³⁴Cl in the d5/2–s1/2–d3/2 shell model with a surface delta force, spin 4

³⁴Cl is modelled as nine protons and nine neutrons outside an inert ¹⁶O core, in the finite basis of the orbits 0d5/2, 1s1/2 and 0d3/2 at ε = 0, 0.9 and 5.1 MeV. They interact only through the surface delta force −4πA δ(Ω₁₂), with all radial integrals set to 1 and A = 0.5 MeV for pairs of isospin 0 and 0.7 MeV for isospin 1. Bound E, the lowest of the 1,034 levels with spin I = 4.

Bounds are rounded outwards (lower ones down, upper ones up). Gaps come from the printed numbers, and each set of other percentages is rounded to sum to 100%, counting any unlisted rest.

Diagonal elements of the interaction V, in MeV:
d5/2–d5/2, J = 0…5: −2.10, −0.81, −0.48, −0.46, −0.20, −0.71
d5/2–s1/2, J = 2, 3: −0.40, −1.00 (T = 0) and −0.84, 0 (T = 1)
d5/2–d3/2, J = 1…4: −1.80, −0.71, −0.37, −0.71 (T = 0) and 0, −0.24, 0, −0.80 (T = 1)
s1/2–s1/2, J = 0, 1: −0.70, −0.50
s1/2–d3/2, J = 1, 2: −1.00, −0.60 (T = 0) and 0, −0.56 (T = 1)
d3/2–d3/2, J = 0…3: −1.40, −0.60, −0.28, −0.60
Between J = 0 pairs in d5/2, s1/2, d3/2, V ≈ [−2.10, −1.21, −1.71; −1.21, −0.70, −0.99; −1.71, −0.99, −1.40].

Average over all determinants of protons (d5/2)⁶ (s1/2)² (d3/2)¹, neutrons (d5/2)⁶ (s1/2)² (d3/2)¹. Pair counts times means of the unrounded V, isospin 0 then 1, are 21·(−0.643) + 45·(−0.420) for d5/2–d5/2, 12·(−0.750) + 36·(−0.350) for d5/2–s1/2, 6·(−0.750) + 18·(−0.350) for d5/2–d3/2, 3·(−0.500) + 3·(−0.700) for s1/2–s1/2, 2·(−0.750) + 6·(−0.350) for s1/2–d3/2 and (5/8)·(−0.600) + (3/8)·(−0.467) for d3/2–d3/2. With Σε = 13.8, this centroid, taken without regard to spin, is −58.75.

H is the sum over 153 pairs of V + (ε₁ + ε₂)/17, whose lowest eigenvalues, with their (J, T), are at least −4.000 (0, 1), −2.792 (1, 0), −2.216 (2, 1), −1.640 (3, 0), −1.463 (2, 0), −1.347 (1, 0) and −0.778 (4, 1). So E ≥ 153·(−4.000) ≥ −612.00. By Yang's bound one pair state holds at most 18·8/(2·24) = 3 pairs, so filling the multiplets gives E ≥ 9·(−4.000) + 9·(−2.792) + 45·(−2.216) + 21·(−1.640) + 15·(−1.463) + 9·(−1.347) + 45·(−0.778) ≥ −264.37.

Minimizing ⟨H⟩ over two-body density matrices that obey necessary conditions gives a lower bound. Coupled to good angular momentum, the matrix has 63 entries, with ⟨I²⟩ = 20 (which fixes the spin only on average). D, Q and G require ⟨O†O⟩ ≥ 0 for O = aa, a†a† and a†a, and T1 and T2 require ⟨O†O + OO†⟩ ≥ 0 for a†a†a† and a†a†a, in blocks labelled by the rank and isospin of O. Where a row's optimum clearly violates a block not yet imposed, one is named.
conditions | blocks, largest size | E ≥ | gap | violated eigenvalue | time
D | 10, 5 | −396.78 | 8096% | G(1, 0): −15 | 40 ms
DQ | 20, 5 | −73.54 | 400% | G(1, 0): −0.59 | 50 ms
DG | 22, 8 | −64.30 | 180% | Q(0, 1): −0.21 | 90 ms
DQG | 32, 8 | −61.90 | 123% | T2(3/2, 1/2): −0.15 | 90 ms
+T1 | 45, 22 | −61.90 | 123% | T2(3/2, 1/2): −0.15 | 0.2 s
+T2 | 60, 66 | −60.53 | 90% | – | 1 s
From above, diagonalization (2,804 states, 1 s) gives −56.74. So −60.53 ≤ E ≤ −56.74 MeV, with the lower bound from the +T2 row, whose own certificate isn't printed. Gaps to that upper bound are shares of 4.20 MeV, the depth of V's lowest eigenvalue.

In the trial state, the DQG certificate's squares make up its gap of 5.16 MeV (G 76%, Q 24%). Of its 12 G blocks, these matter most. Listed, from unrounded values, are the lowest eigenvalue at the DQ optimum, the MeV lost if the block is dropped, its squares' value in the trial state, and the main transitions in its leading square.
block | eigenvalue | loss | value | transitions
(0, 1) | −0.11 | 2.8 | 0.99 | 57% d5/2→d5/2, 23% d3/2→d3/2, 20% s1/2→s1/2
(1, 0) | −0.59 | 2.1 | 0.29 | 77% d3/2→d5/2, 8% d5/2→d3/2, 7% d3/2→d3/2
(1, 1) | −0.42 | 1.2 | 1.09 | 60% d3/2→d5/2, 21% d5/2→d5/2, 9% s1/2→s1/2
(2, 0) | −0.55 | 0.85 | 0.71 | 37% d3/2→d5/2, 32% d3/2→s1/2, 12% d5/2→s1/2
(3, 0) | −0.54 | 0.25 | 0.77 | 56% d5/2→d5/2, 21% d3/2→d5/2, 19% d3/2→d3/2
(2, 1) | −0.02 | 0.051 | 0.08 | 62% d3/2→d5/2, 27% d3/2→s1/2, 6% s1/2→d5/2

The orbits' occupations (uncertified), and the number of pairs in the fullest J = 0 isotriplet:
optimum | d5/2 | s1/2 | d3/2 | pairs
DQ | 10.55 | 3.45 | 4.00 | 7.97
DQG | 11.05 | 3.67 | 3.27 | 3.61
+T1 | 11.05 | 3.67 | 3.27 | 3.61
+T2 | 11.14 | 3.73 | 3.13 | 3.14
diagonalization | 10.95 | 3.69 | 3.36 | 2.66

With ⟨H⟩ ≤ −56.74 added, the last rung proves that the lowest state has, on average, 9.47 to 11.97 nucleons in d5/2, 2.24 to 4.00 in s1/2 and 2.20 to 5.19 in d3/2.